Saturation field of competing exchange on the square-octagon lattice with centred octagons, J = (0.4, 1, −1)

Spins 1/2 sit on the infinite square-octagon lattice with centred octagons. Its 2D cell has five sites (A, B1 to B4), and B4(1,0) is B4 shifted by (1,0) cells. Each cell's 14 bonds form three symmetry classes:
class 1, J₁ = 0.4: B1–B2, B1–B4(1,0), B2–B3(0,1), B3–B4(1,−1) (making squares)
class 2, J₂ = 1: B1–B3, B2–B4 (making dimers)
class 3, J₃ = −1: A–B1, A–B1(−1,0), A–B2, A–B2(0,−1), A–B3, A–B3(−1,0), A–B4, A–B4(0,−1) (spokes, making a connected net)
H = Σ J Sᵢ·Sⱼ − h Σ Sᶻᵢ counts each bond once, with ħ = 1. Bound h*, the least h at which the fully polarized state is a ground state.

Bounds are rounded outwards (lower ones down, upper ones up), and a tiny safety margin can shift even round values. Gaps come from the printed bounds.

Let p₁, p₂, p₃ average the singlet projector Π = 1/4 − S·S by class, and n average ν = 1/2 − Sᶻ. A cell's energy exceeds the polarized state's by −1.6 p₁ − 2p₂ + 8p₃ + 5hn. Since 0 ≤ Πᵢⱼ ≤ νᵢ + νⱼ, and the antiferromagnetic couplings sum to 0 at A and 1.8 at B1, h* ≤ 1.8.

Give a magnon, or one flipped spin, the amplitudes u = 0, 1, −1, −1, 1 on A, B1, B2, B3, B4, changing sign with each step along the first or second axis. A bond's Π is then (Δu)²/2, and by class Σ(Δu)² is 4 × 2² = 16, 2 × 2² = 8 and 8 × 1² = 8. So h* ≥ (0.4 × 16 + 8 − 8)/(2 × 4) = 4/5 = 0.8.

A search for compact bound states of two, three or four magnons found none that beats one magnon.

Spread the coefficients of −1.6 p₁ − 2p₂ + 8p₃ + 5hn over a cluster to make an operator W, perhaps with added terms whose weights cancel over equivalent places. If W ≥ 0, then summing its symmetry copies shows that no state lies below the polarized one, so h* ≤ h. Here is one of 12 clusters tried with tuned weights, the best trade-off of bound and simplicity in its size range:
I, a triangle with two of its nine neighbours: A, B1, B3, B4(1,0), B4(1,−1)
The table has the best h at which a search by Newton's method certified each, to 0.001, with the number of free weights in brackets.
cluster | sites | equal weights | tuned weights | added pair terms | added three-site terms | gap relative to 0.800 | seconds
I | 5 | 0.801 | 0.801 (1) | none free | none free | 0.13% | 0.3

At h = 0.81, number the sites of I from 1 to 5 and share out these weights evenly:
Π, class 1, total −1.6: −1.6 over 2–4, 3–5
Π, class 2, total −2: −2 over 2–3
Π, class 3, total 8: 8 over 1–2, 1–3
ν, A sites, total 0.81: 0.81 over 1
ν, B sites, total 3.24: 1.64 over 2, 3; 1.6 over 4, 5
With 1 to 5 flipped spins, W's lowest levels are 0.0099, 0.20, 1.0, 2.4, 4.0. Interval Cholesky factorization proves W ≥ 0.0098 outside the polarized state, where it vanishes, so h* ≤ 0.81. The table's 0.801 comes from a separate certificate at that h, with equal weights.

The best upper bound is the table's entry for I with equal weights, whose certificate isn't printed. So 0.800 ≤ h* ≤ 0.801. The two sides are only 0.001 apart.